Which operators carry a lower bound: 4 electrons in 4 orbitals of CrF(CO)₄⁻

CrF(CO)₄⁻, square pyramidal at the metal. Bond lengths in Å: Cr–C3, Cr–C5, Cr–C7, Cr–C9 1.89; C5–O6 1.15. We keep 4 electrons in 4 localized RHF/6-31G orbitals, and freeze the other 86. Filled in the mean field: 1 = π(C5–O6), 2 = d(Cr) − p(C3) + p(C5) + p(C7) − p(C9). Empty: 3 = π*(C5–O6), 4 = d(Cr) + p(C5).

Let a_p and b_p remove an up and a down electron from orbital p, and E_pq = a_p†a_q + b_p†b_q. Then H = Σ h_pq E_pq + ½ Σ (pq|rs) (E_pq E_rs − δ_qr E_ps) is defined by these rounded integrals, with h_pq = h_qp and (pq|rs) = (qp|rs) = (rs|pq). Any others are set to zero. That can drop small repulsion integrals, apart from their mean field, which we add to h. With that and the rounding, this H is only a model of the active space. Energies are in millihartree.
h11 = −1506, h22 = −870, h33 = −1021, h44 = −603, h12 = −4, h13 = 53, h14 = 2, h23 = −9, h24 = 8, h34 = −2
(11|11) = 634, (11|22) = 198, (11|33) = 504, (11|44) = 234, (22|22) = 286, (22|33) = 248, (22|44) = 322, (33|33) = 550, (33|44) = 302, (44|44) = 539
(13|13) = 137, (14|14) = 2, (23|23) = 4, (24|24) = 56, (34|34) = 6
(11|13) = −118, (11|14) = −2, (11|23) = 4, (11|24) = −19, (22|13) = 34, (22|24) = 31, (22|34) = −2, (33|12) = 2, (33|13) = 24, (33|23) = 6, (33|24) = −13, (33|34) = −2, (44|13) = 37, (44|24) = 113, (44|34) = −3
(12|23) = 2, (12|34) = −2, (14|23) = −2, (23|34) = −3

E₀ is the lowest energy of this finite-basis H for 4 electrons with total spin 0. ⟨H⟩ is linear in the moments γ_pq = ⟨E_pq⟩ and Γ(pq|rs) = ⟨E_pq E_rs⟩ − δ_qr γ_ps, the spin-free one- and two-electron reduced density matrices (RDMs). As H is real, we can take the state to be real, with γ_pq = γ_qp and Γ(pq|rs) = Γ(rs|pq) = Γ(qp|sr). Minimizing ⟨H⟩ over all values of the moments that meet a chosen set of necessary conditions is a semidefinite program, and gives a lower bound (the variational 2-RDM method, or bootstrap).

Our operators are the excitations E_pq, the triplet excitations M_pq = √6 b_p†a_q, the singlet pairs S_pq = b_q a_p + b_p a_q, the triplet pairs T_pq = √6 a_q a_p, the hole pairs S† and T†, and c_p = √2 a_p and c†. The square roots only clear fractions. Averaging a state over all directions of its spin leaves γ and Γ unchanged, so we always do so, for trial states too. Then γ and Γ determine the averages of our operators' products. Normal ordering gives
⟨E_pq†E_rs⟩ = δ_pr γ_qs + Γ(qp|rs)
⟨M_pq†M_rs⟩ = 3δ_pr γ_qs − Γ(qp|rs) − 2Γ(qs|rp)
⟨S_pq†S_rs⟩ = Γ(pr|qs) + Γ(ps|qr)
For holes, add 2δ_pq w_rs + 2δ_rs w_pq − δ_ps w_rq − δ_rq w_ps to each Γ(pq|rs), where w = δ − γ.

The N-representability conditions that we impose are:
- Sum rules, two for the number of electrons and one for the total spin: R = Σ γ_pp − 4, R_pq = Σ_r Γ(pq|rr) − 3γ_pq and V_pq = Σ_r Γ(pr|rq) are zero.
- Box bounds: 0 ≤ γ_pp ≤ 2, 0 ≤ Γ(pp|qq) ≤ 4, and any other γ is within ±1 and Γ within ±2.
- ⟨A†A⟩ ≥ 0 for each single operator A above.
- The square O†O has ⟨O†O⟩ ≥ 0 for every real combination O of the operators in a chosen basis, so that their moment matrix ⟨A†B⟩ is positive semidefinite. It has a block for each type of operator, and the constant 1 counts as type E. Complete blocks give the P (S, T), Q (S†, T†) and G (E, M) conditions.

This H is small enough to diagonalize, so we do that first. To make a trial state, we take the main kets of the exact lowest state, and optimize and round their amplitudes. This trial state, which we don't normalize, gives an upper bound. In its kets, pq creates the singlet pair a_p†b_q† + a_q†b_p†, and pp creates a_p†b_p†.
ψ = 100|11 22⟩ − 13|22 33⟩ − 6|11 44⟩ + 3|13 22⟩ + |33 44⟩
Its energy is U ≈ −3061.459, and its correlation energy, counted from its first ket, is 21. The orbitals hold 1.96, 1.99, 0.04 and 0.01 electrons. By the gap we mean U minus the lower bound, and by a gain or loss a rise or fall of the lower bound. We also use E₀ to judge our progress and decide when to stop.

We start with all 73 operators in the basis. The bound is then −3061.675, and the gap is 0.216. Adding the T1 and T2 conditions as well, ⟨O†O + OO†⟩ ≥ 0 for every cubic O, would leave 0.153. The question is which of our operators the bound needs, if we let the gap grow to a limit of about 3.2. Choices are made before rounding, and ties or very near ties are broken arbitrarily. Gains, losses and computed bounds follow from the rounded gaps, so a very small gain or loss shows as zero. Moments, matrix entries, weights and other diagnostics are each rounded from unrounded values, so they can disagree in the last digits, or show as zero when small. Numbers are computed in floating point unless they are called proved. Proved bounds are rounded outwards, and the windows between them come from the printed numbers, as do percentages. By the minimizer we mean the optimal moments, taken near their analytic centre if they aren't unique.

Leaving aside the smallest blocks:
block | operators | gap without it | gap with no other block
E | 17 | 0.643 | 22.96
M | 16 | 0.437 | 39.1
S | 10 | 0.368 | 218.5
S† | 10 | 0.443 | 172.9
T | 6 | 0.216 | 1946
T† | 6 | 0.216 | 1946

The dual solution is a certificate: it writes ⟨H⟩ as the bound plus nonnegative terms, such as weighted squares. A term's slack is its value in ψ, so the slacks add up to the gap and show where the bound, or ψ, falls short. In a tight certificate, an operator's square can therefore have a large weight only if the operator nearly annihilates ψ. A certificate's split into squares isn't unique, so squares that we quote in different places can come from different splits.

These are some of the certificate's main squares:
weight | operator | slack
186 | E24 − 0.65 E11 − 0.62 E33 + 1.32 + … | 0.083
83 | S33 + 0.13 S11 − 0.04 S13 − 0.03 S24 + … | 0.028
77 | E11 + 0.96 E33 − 0.67 E13 − 2.06 + … | 0.004
77 | S11† + 0.13 S33† + 0.03 S24† + … | 0.006
57 | M13 − 0.32 M33 − 0.12 M31 − 0.03 M11 + … | 0.021
The sum E11 + E33 counts the electrons in π(C5–O6) and π*(C5–O6) together, and that number fluctuates much less than its parts: its variance is 0 in ψ, against 0.067 for E11 alone.
To see why S33 and S11 go together, note that S33|22 33⟩ = S11|11 22⟩. These kets have amplitudes −13 and 100 in ψ, so they cancel in S33 + 0.13 S11. Its square averages to 0.00002 in ψ, against 0.067 for S33 alone.
The sum E11 + E33 counts the electrons in π(C5–O6) and π*(C5–O6) together, and that number fluctuates much less than its parts: its variance is 0 in ψ, against 0.067 for E33 alone.

We first remove the whole of blocks T, T†, c and c†, which leaves a gap of 0.225. We then try removing each operator in turn, and drop E12, E21, E34, E44, M11, M12, M14, M21, M34, M41, M43, M44, S12, S13, S14, S23, S34 and S23†, which add little. That leaves a gap of 0.232. From here we remove one operator at a time. Removing an operator is like adding an infinite ε to its diagonal entry in the moment matrix. As ε grows, the bound falls at the rate Z, the operator's diagonal entry in the certificate's Gram matrix. But Z shrinks as other operators take over, at first over the range r = −Z/(dZ/dε). So Zr is a rough guide to the loss. It is usually too low, and far too low if the others can't take over fully. One extra solve gives Z and r for every operator, from the interior-point solver's Hessian on the central path at a barrier weight of gap/200. The first time, we try every removal by solving again. After that we try the four with the least Zr, five at random, and those that lost least when last tried. We take the one that loses least, and the tables show it with a random sample of the others that we tried.

Next we remove these, with the gap after each: M32 → 0.236; S34† → 0.242.

With 33 operators left, the gap is 0.242. We try 11 removals, and show 7.
operator | Z | r | Zr | loss
E13 | 83 | 0.00029 | 0.024 | 4.33
E24 | 138 | 0.00062 | 0.086 | 3.34
E41 | 0.0065 | 1.6 | 0.010 | 0.021
M23 | 0.47 | 0.0033 | 0.002 | 0.107
S12† | 1.5 | 0.00091 | 0.001 | 0.010
S24† | 7.8 | 0.00017 | 0.001 | 8.01
S44† | 0.12 | 0.031 | 0.004 | 0.012
We remove S12†.
The new minimizer has Γ(12|24) = −0.009 (0.000 in ψ; coefficient 0 in ⟨H⟩). For A = S12† and B = S24†,
⟨A†A⟩ = 2 − γ11 − γ22 + Γ(11|22) + Γ(12|21) = 0.001
⟨A†B⟩ = −γ14 + Γ(12|24) + Γ(14|22) = −0.009, ⟨B†B⟩ = 2 − γ22 − γ44 + Γ(22|44) + Γ(24|42) = 0.000
So O = A + B has ⟨O†O⟩ = −0.017, against 0.0002 in ψ.

With 32 operators left, the gap is 0.252. We try 12 removals, and show 7.
operator | Z | r | Zr | loss
E31 | 1.4 | 0.017 | 0.024 | 0.301
E41 | 0.0064 | 1.6 | 0.010 | 0.020
E43 | 0.083 | 0.029 | 0.002 | 4.01
M23 | 0.47 | 0.0033 | 0.002 | 0.105
S14† | 0.23 | 0.089 | 0.020 | 5.52
S24† | 30 | 0.00039 | 0.012 | 13.24
S44† | 0.11 | 0.033 | 0.004 | 0.014
We remove S44†, which puts a singlet pair into d(Cr) + p(C5).
The new minimizer has Γ(12|42) = 0.011 (0.000 in ψ; coefficient 0 in ⟨H⟩). For A = S22†, B = S14† and C = S44†,
⟨A†A⟩ = 4 − 4γ22 + 2Γ(22|22) = 0.016
⟨A†B⟩ = 2Γ(12|42) = 0.022, ⟨B†B⟩ = 2 − γ11 − γ44 + Γ(11|44) + Γ(14|41) = 0.036
⟨A†C⟩ = 2Γ(24|24) = −0.25, ⟨B†C⟩ = −2γ14 + 2Γ(14|44) = 0.00, ⟨C†C⟩ = 4 − 4γ44 + 2Γ(44|44) = 3.98
So O = A − 0.5B + 0.06C has ⟨O†O⟩ = −0.013, against 0.0087 in ψ.

With 31 operators left, the gap is 0.266. We try 14 removals, and show 5.
operator | Z | r | Zr | loss
E41 | 0.0065 | 1.6 | 0.010 | 0.018
E43 | 0.070 | 0.030 | 0.002 | 4.00
M13 | 54 | 0.00070 | 0.038 | 8.00
M33 | 37 | 0.0013 | 0.048 | 0.065
S22 | 0.14 | 0.32 | 0.045 | 0.268
We remove E41, which moves an electron from π(C5–O6) to d(Cr) + p(C5).
The new minimizer has Γ(13|13) = −0.261 (−0.255 in ψ; coefficient 137 in ⟨H⟩, counting every term with this moment) and Γ(13|14) = −0.030 (0.000 in ψ; coefficient 0 in ⟨H⟩). For A = E13, B = E31, C = E22 and D = E41,
⟨A†A⟩ = γ33 + Γ(13|31) = 0.038325
⟨A†B⟩ = Γ(13|13) = −0.26093, ⟨B†B⟩ = γ11 + Γ(13|31) = 1.9651
⟨A†C⟩ = Γ(13|22) = 0.1016, ⟨B†C⟩ = Γ(13|22) = 0.102, ⟨C†C⟩ = γ22 + Γ(22|22) = 3.984
⟨A†D⟩ = Γ(13|14) = −0.0301, ⟨B†D⟩ = Γ(13|41) = 0.001, ⟨C†D⟩ = Γ(14|22) = 0.006, ⟨D†D⟩ = γ11 + Γ(14|41) = 1.96
So O = A + 0.134B − 0.03C + 0.015D has ⟨O†O⟩ = −0.00011, against 0.00070 in ψ.

With 30 operators left, the gap is 0.284. We try 12 removals, and show 6.
operator | Z | r | Zr | loss
E31 | 0.84 | 0.016 | 0.013 | 0.280
E32 | 0.013 | 2.1 | 0.027 | 0.080
E43 | 0.059 | 0.038 | 0.002 | 4.01
M23 | 0.34 | 0.0052 | 0.002 | 0.129
M33 | 46 | 0.0018 | 0.083 | 0.121
S14† | 0.35 | 0.081 | 0.028 | 5.53
We remove E32.
The new minimizer has Γ(23|24) = −0.030 (0.000 in ψ; coefficient 0 in ⟨H⟩) and Γ(11|24) = 0.04 (0.00 in ψ; coefficient −38 in ⟨H⟩). For A = E24, B = E42, C = E32 and D = E11,
⟨A†A⟩ = γ44 + Γ(24|42) = 0.00825
⟨A†B⟩ = Γ(24|24) = −0.1240, ⟨B†B⟩ = γ22 + Γ(24|42) = 1.992
⟨A†C⟩ = Γ(23|24) = −0.0301, ⟨B†C⟩ = Γ(23|42) = −0.01, ⟨C†C⟩ = γ22 + Γ(23|32) = 1.96
⟨A†D⟩ = Γ(11|24) = 0.039, ⟨B†D⟩ = Γ(11|24) = 0.04, ⟨C†D⟩ = Γ(11|23) = 0.09, ⟨D†D⟩ = γ11 + Γ(11|11) = 3.92
So O = A + 0.06B + 0.02C − 0.01D has ⟨O†O⟩ = −0.00037, against 0.0012 in ψ.

With 29 operators left, the gap is 0.364. We try 10 removals, and show 6.
operator | Z | r | Zr | loss
E43 | 0.10 | 0.025 | 0.003 | 4.01
M23 | 0.26 | 0.0083 | 0.002 | 0.087
M33 | 37 | 0.0013 | 0.048 | 0.146
M42 | 0.32 | 0.62 | 0.20 | 0.824
S24 | 41 | 0.00020 | 0.008 | 0.088
S22† | 0.48 | 0.0043 | 0.002 | 9.07
We remove M23. That makes the constant matter more: its loss rises from 0.113 to 9.31.
The new minimizer has γ34 = 0.014 (0.000 in ψ; coefficient −4 in ⟨H⟩) and Γ(23|42) = −0.013 (0.000 in ψ; coefficient 0 in ⟨H⟩). For A = M23 and B = M24,
⟨A†A⟩ = 3γ33 − 2Γ(22|33) − Γ(23|32) = 0.008
⟨A†B⟩ = 3γ34 − 2Γ(22|34) − Γ(23|42) = 0.046, ⟨B†B⟩ = 3γ44 − 2Γ(22|44) − Γ(24|42) = 0.02
So O = A − 0.8B has ⟨O†O⟩ = −0.053, against 0.014 in ψ.

With 28 operators left, the gap is 0.451. We try 13 removals, and show 8.
operator | Z | r | Zr | loss
E14 | 15 | 0.0078 | 0.12 | 12.26
M22 | 6.5 | 0.00093 | 0.006 | 7.89
M31 | 1.0 | 0.039 | 0.039 | 0.945
S11 | 1.4 | 0.081 | 0.11 | 4.30
S22 | 0.15 | 0.37 | 0.056 | 0.518
S24 | 43 | 0.00022 | 0.009 | 0.082
S22† | 0.57 | 0.0046 | 0.003 | 9.07
S33† | 1.2 | 0.059 | 0.071 | 0.244
We remove S24.
The new minimizer has Γ(23|43) = 0.025 (0.000 in ψ; coefficient −6 in ⟨H⟩), Γ(11|11) = 1.96, Γ(12|14) = 0.00, Γ(13|13) = −0.26, Γ(22|44) = 0.00, Γ(24|42) = 0.00 and Γ(33|33) = 0.035. For O = S24 − S33 − 0.1 S11,
⟨O†O⟩ = [Γ(22|44) + Γ(24|42)] + 2Γ(33|33) + 0.02Γ(11|11) − 4Γ(23|43) − 0.4Γ(12|14) + 0.4Γ(13|13) = 0.000 + 0.070 + 0.039 − 0.100 + 0.000 − 0.104 = −0.095, against 0.0036 in ψ.

With 27 operators left, the gap is 0.533. We try 11 removals, and show 5.
operator | Z | r | Zr | loss
E31 | 1.2 | 0.012 | 0.014 | 0.495
M13 | 80 | 0.0018 | 0.14 | 8.65
M33 | 19 | 0.0034 | 0.065 | 0.105
S22 | 0.16 | 0.88 | 0.14 | 0.445
S22† | 3.2 | 0.013 | 0.042 | 9.21
We remove M33, which flips the spin in π*(C5–O6).
The new minimizer has Γ(23|32) = −0.029 (−0.035 in ψ; coefficient 4 in ⟨H⟩) and Γ(33|33) = 0.0359 (0.0333 in ψ). For A = M33, B = M22 and C = M31,
⟨A†A⟩ = 3γ33 − 3Γ(33|33) = 0.003
⟨A†B⟩ = −Γ(22|33) − 2Γ(23|32) = −0.0067, ⟨B†B⟩ = 3γ22 − 3Γ(22|22) = 0.000
⟨A†C⟩ = 3γ13 − 3Γ(13|33) = 0.17, ⟨B†C⟩ = −2Γ(12|23) − Γ(13|22) = 0.00, ⟨C†C⟩ = 3γ11 − 2Γ(11|33) − Γ(13|31) = 5.88
So O = A + 0.8B − 0.03C has ⟨O†O⟩ = −0.013, against less than 0.0001 in ψ.

With 26 operators left, the gap is 0.638. We try 12 removals, and show 5.
operator | Z | r | Zr | loss
E14 | 9.1 | 0.016 | 0.15 | 12.19
E23 | 13 | 0.021 | 0.27 | 60.9
E31 | 1.4 | 0.012 | 0.017 | 0.485
S22 | 0.14 | 0.55 | 0.077 | 0.425
S11† | 75 | 0.0064 | 0.48 | 4.20
We remove S22.
The new minimizer has Γ(14|14) = −0.130 (0.00 in ψ; coefficient 2 in ⟨H⟩), Γ(23|23) = −0.13 (0.00 in ψ; coefficient 4 in ⟨H⟩), Γ(11|11) = 1.96, Γ(12|12) = 0.02, Γ(13|13) = −0.262, Γ(22|22) = 1.99, Γ(24|24) = −0.13, Γ(33|33) = 0.035, Γ(34|34) = 0.017 and Γ(44|44) = 0.009. For O = S33 + S44 + 0.2 S11 + 0.1 S22,
⟨O†O⟩ = 2Γ(33|33) + 2Γ(44|44) + 0.08Γ(11|11) + 0.02Γ(22|22) + 4Γ(34|34) + 0.8Γ(13|13) + 0.4Γ(23|23) + 0.8Γ(14|14) + 0.4Γ(24|24) + 0.08Γ(12|12) = 0.285 (diagonal) − 0.348 (cross terms) = −0.063, against 0.026 in ψ.

With 25 operators left, the gap is 1.063. We try 12 removals, and show 6.
operator | Z | r | Zr | loss
1 | 731 | 0.00068 | 0.50 | 159.4
E31 | 1.3 | 0.014 | 0.018 | 0.480
E33 | 146 | 0.0047 | 0.69 | 533
M22 | 14 | 0.0014 | 0.020 | 7.88
M31 | 1.1 | 0.079 | 0.087 | 1.682
S14† | 0.48 | 0.070 | 0.034 | 8.14
We remove E31, which moves an electron from π(C5–O6) to π*(C5–O6).
The new minimizer has Γ(13|24) = −0.24 (0.00 in ψ; coefficient 0 in ⟨H⟩). For A = E24, B = E13, C = E31 and D = E42,
⟨A†A⟩ = γ44 + Γ(24|42) = 0.009
⟨A†B⟩ = Γ(13|42) = 0.017, ⟨B†B⟩ = γ33 + Γ(13|31) = 0.040
⟨A†C⟩ = Γ(13|24) = −0.24, ⟨B†C⟩ = Γ(13|13) = −0.27, ⟨C†C⟩ = γ11 + Γ(13|31) = 1.96
⟨A†D⟩ = Γ(24|24) = −0.13, ⟨B†D⟩ = Γ(13|24) = −0.24, ⟨C†D⟩ = Γ(13|42) = 0.02, ⟨D†D⟩ = γ22 + Γ(24|42) = 1.99
So O = A + 0.9B + 0.2C + 0.2D has ⟨O†O⟩ = −0.10, against 0.055 in ψ.

Every removal that we try now would take the gap past our limit, so we stop. A check of all the removals shows that the cheapest, of M31, would raise it to 3.64. We end with these 24 operators, for which the bound is −3063.002 and the gap is 1.543:
Block E: all but E12, E21, E31, E32, E34, E41 and E44
Block M: M13, M22, M24, M31, M42
Block S: S11, S33, S44
Block S†: all but S12†, S23†, S34† and S44†

Losses don't add. Two operators that can stand in for each other lose more together than the sum, and two that need each other lose less. We try a random 40 of the 170 pairs that share an orbital or a block. These are the three that lose most relative to the sum, the two that lose least, and one more at random:
A | B | without A | without B | without both
E11 | E24 | 545 | 122.1 | 563
E11 | E33 | 545 | 535 | 560
E11 | S13† | 545 | 57.4 | 1229
E24 | M24 | 122.1 | 13.80 | 232.8
E42 | M42 | 4.53 | 4.66 | 111.6
E43 | S13† | 23.83 | 57.4 | 90.4

For comparison, a greedy search upwards from an empty basis picks these, with the gap after each: M11 and M13 → 1319; M31 → 1079; S22, S24 and S44 → 359; M33 → 309; M24 → 245.0; S33 → 213.5; S13 → 187.3; S23 → 160.5; M14 → 135.8; S11 → 111.2; M12 → 77.6; M34 → 54.6; M22 → 33.0; S34 → 16.75; S11† and S33† → 8.75; M32 → 4.83; S13† → 2.939; M42 → 1.762; M21 → 0.823; M23 → 0.793.

For a proof in whole numbers, we take the conditions that we chose, and leave out operators or split blocks wherever that loses little. We then search for whole numbers near their sum-of-squares certificate for 20⟨H⟩, by lattice reduction and simulated annealing, having found nothing good enough for 10⟨H⟩. Each Gram matrix Z below is given by its lower triangle. It is positive semidefinite, since in Gaussian elimination every pivot is positive, and so Σ Z_AB ⟨A†B⟩ ≥ 0.

1: 19747
E11: −9032 4206
E33: −8790 4089 3994
E24: 5135 −2448 −2336 1841
E23: −180 80 120 −21 238
E13: 616 −234 −228 20 40 188
E14: 36 −18 0 80 0 −68 161
E22: −883 330 323 −135 0 −80 0 113
E43: −147 34 20 0 −60 0 0 41 67
E42: 417 −192 −184 128 0 20 0 −18 0 11
Pivots: 19747, 75, 19, 284, 124, 111, 104, 0.03, 10, 0.06

M13: 2492
M24: 22 2084
M22: −23 201 355
M31: −338 14 3 46
M42: 6 −144 −12 −2 10
Pivots: 2492, 2084, 335, 0.008, 0.02

S33: 250
S44: 30 128
S11: 34 10 5
Pivots: 250, 124, 0.09

S13†: 5839
S11†: −1433 1349
S24†: −40 0 901
S22†: 20 0 −460 310
S33†: −16 144 −30 20 21
S14†: 47 −11 −40 0 0 9
Pivots: 5839, 997, 901, 75, 0.07, 1.3

Single squares, with |O|² = O†O: 341|S12†|²
Sum rules: −5139 R − 108 R11 + 80 R12 + 1480 R13 + 3067 R22 + 4520 R24 + 1247 R33 − 162 R34 + 4755 R44 − 466 V11 − 80 V12 + 125 V22 − 283 V33 + 42 V34 + 336 V44
Subtract the averages of all these from 20⟨H⟩. For example, these coefficients of 20⟨H⟩ split as follows:
γ13: 2120 = 764 (E) + 5796 (S†) − 4440 (sum rules)
Γ(11|13): −4720 = −468 (E) − 5732 (S†) + 1480 (sum rules)
Γ(12|23): 80 = 80 (M)
Γ(13|13): 2740 = 2028 (M) + 136 (S) + 576 (S†)
Γ(13|22): 1360 = −160 (E) + 40 (M) + 1480 (sum rules)
Γ(13|31): 2740 = 188 (E) − 2538 (M) + 5839 (S†) − 749 (sum rules)
Γ(13|33): 960 = −456 (E) − 64 (S†) + 1480 (sum rules)
Γ(23|32): 80 = 238 (E) − 158 (sum rules)
Γ(24|24): 1120 = 256 (E) + 864 (M)
The remainder is −61203 − 31γ22 + 24Γ(11|44) + 1905Γ(22|44) + 38Γ(33|44) + 43Γ(44|44), which by the box bounds is at least −61265.
So E₀ ≥ −61265/20. The computed bound was −3063.002, so this shorter proof gives up 0.248.

With the trial state, we have proved −3063.250 ≤ E₀ ≤ −3061.458, a window of 1.792, or 8.5% of ψ's correlation energy. Our earlier diagonalization gave E₀ ≈ −3061.610, so the lower bound is off by 1.640 and the upper by 0.152.